A moment bootstrap for the site-dependent Hubbard model on the decorated triangular lattice at n = 1/4

Spin-½ electrons move on an infinite two-dimensional lattice with sites A, B, C and D in each cell. Each cell's bonds, with the far end's cell offset in brackets, are A–B, A–C, A–D, B–A(1,0), C–A(0,1), D–A(1,1). Coordination numbers are 6 for A, and 2 for B, C and D.

  H = −Σ_bonds t T_ij + Σ_sites U d_i,

with T_ij = Σ_σ (c†_iσ c_jσ + h.c.), n_i = n_i↑ + n_i↓ and d_i = n_i↑ n_i↓. Here t = 1; U = 12 on A; U = 0 on B, C and D. There are n = 1/4 electrons per site, or 1 per cell, and e is the ground-state energy per site. Which families of operators raise the lower bound on e most?

Bounds on e are rounded outwards (lower ones down, upper ones up). Gaps and percentages come from the rounded bounds.

For any operators O_a, the matrix ⟨O_a† O_b⟩ is positive semidefinite. The expectation values (moments) of a ground state averaged over the symmetries of H obey this. So the least energy of all symmetric moments that do, and that have the given density, is a lower bound, which a sum of squares certifies. Sites are named by position, so B10 is site B of cell (1,0). The equations of motion
  [c↑(A11), H] = −[c↑(D00) + c↑(B01) + c↑(C10) + c↑(B11) + c↑(C11) + c↑(D11)] + 12 n↓(A11) c↑(A11),
  [c↑(B00), H] = −[c↑(A00) + c↑(A10)]
suggest which O to try.

Positive density matrices on single bonds, kept throughout, give e ≥ −0.86603. At that optimum the amplitudes g = ⟨c†_i↑ c_j↑⟩ around site A have Σg² = 6 × 0.1443² ≈ 0.125, within Pauli's limit ⟨n↑⟩(1 − ⟨n↑⟩) = 0.250 × 0.750 ≈ 0.188. Operators are taken from windows: those of radius 0 to 3, counted in bonds, around the site B00 hold 1, 3, 13 and 21 sites. Taking as O every c_i and c†_i in the largest window gives −0.73587. That optimum has Σg² = 6 × 0.1226² ≈ 0.090. The site is empty, spin up, spin down or doubly occupied with probabilities 0.518, 0.241, 0.241 and 0, for which Cauchy–Schwarz allows 0.241(√0.518 + √0)² ≈ 0.125. Adding b_iσ = (2n_i,−σ − 1)c_iσ gives −0.71129. With windows of radius 0, 1, 2 and 3 this bound is −0.86603, −0.86603, −0.75052 and −0.71129.

Upper bounds come from trial states. Uncorrelated sites, filled at random so as to minimize just the on-site terms, have energy 0. A Hartree–Fock state in a tripled cell (local spins up to 0.23, hardly any net spin) gives e ≤ −0.62134. Separate strips holding 8/9 of the bonds, in matrix-product states of bond dimension 50, give e ≤ −0.59609. A gap is the distance from a lower bound to −0.62134, relative to the energy 0.62134 gained over the uncorrelated sites.

Each round now tries every remaining family and keeps the best. One-site operators fill the window of radius 3, and the others that of radius 2, which has 12 bonds. Here a pair i, j is a bond; l is two bonds from i; ñ_i = n_i − 1; S is the spin. Adjoints and all spin components are included. The 4-site ρ is the density matrix of the sites A00 B00 C00 D00. A ground state also has ⟨[H, O]⟩ = 0, which is tried for number-conserving O of low degree whose equation needs no new moments. Trials above a size limit were skipped. Each entry is the rise of the rounded lower bound, in percent of the distance 0.08995 from −0.71129 to the upper bound, and 0 stands for anything under 0.05.
family | new moments at first | round 1 | round 2 | round 3
{n_i, n_i², S_i, c†_i c_j} | 234 | 0 | 0.2 | not tried
{c_i c_i, c_i c_j} | 80 | 0 | 0 | 0
ñ_i c_j | 167 | 7.9 | 1.1 | not tried
S_i c_j | 210 | 21.9 | kept | kept
c†_i c_j c_j | 167 | 2.0 | 2.6 | not tried
S_i S_j | 44 | 0 | 0 | 0
ñ_i ñ_j | 20 | 0 | 0 | 0
S_i b_j | 210 | 12.3 | 0.5 | not tried
S_i c_l | 816 | 0.3 | 2.7 | kept
4-site ρ | 464 | 0 | 0.6 | not tried
⟨[H, O]⟩ = 0 | 0 | 4.4 | 2.0 | 1.9
Once S_i c_j is in, the gain from S_i c_l grows from 0.3% to 2.7%. Once S_i c_j is in, the gain from 4-site ρ grows from 0% to 0.6%. Most of what S_i b_j offered in round 1 is also supplied by S_i c_j. Most of what ñ_i c_j offered in round 1 is also supplied by S_i c_j.

In the ladder each row adds to those above it. The last columns are some uncertified means at one optimum. Sums and limits use their unrounded values.
added | moments | largest matrix | seconds for this solve alone | lower bound | gap | d_i on A | T_ij | S_i·S_j | Σg² | its Cauchy–Schwarz limit
bonds only | 14 | 4 | <0.1 | −0.86603 | 39% | 0.000 | 0.577 | 0.000 | 0.125 | 0.125
c_i | 35 | 21 | <0.1 | −0.73587 | 18% | 0.000 | 0.491 | −0.006 | 0.090 | 0.125
b_i | 86 | 42 | <0.1 | −0.71129 | 14% | 0.0003 | 0.475 | −0.028 | 0.085 | 0.129
S_i c_j | 296 | 66 | 0.3 | −0.69156 | 11% | 0.004 | 0.469 | −0.024 | 0.082 | 0.144
S_i c_l | 1477 | 132 | 7 | −0.68913 | 11% | 0.004 | 0.468 | −0.023 | 0.082 | 0.144
⟨[H, O]⟩ = 0 | 1477 | 132 | 7 | −0.68743 | 11% | 0.004 | 0.466 | −0.022 | 0.081 | 0.145

From the bound −0.68743 after round 3, leaving out c_i costs 0.12568; b_i costs 0.02622; S_i c_j costs 0.01972; S_i c_l costs 0.00234; ⟨[H, O]⟩ = 0 costs 0.00170.

The gap 0.06609 of the best bound splits among the terms of H by the difference of their uncertified means:
term | coefficient per site | mean in the bound | in the best trial state | part of the gap
d_i on A | 3 | 0.004 | 0.004 | 0.000
T_ij | −1.5 | 0.466 | 0.422 | 0.066

Result: −0.68743 ≤ e ≤ −0.62134, a gap of 11%.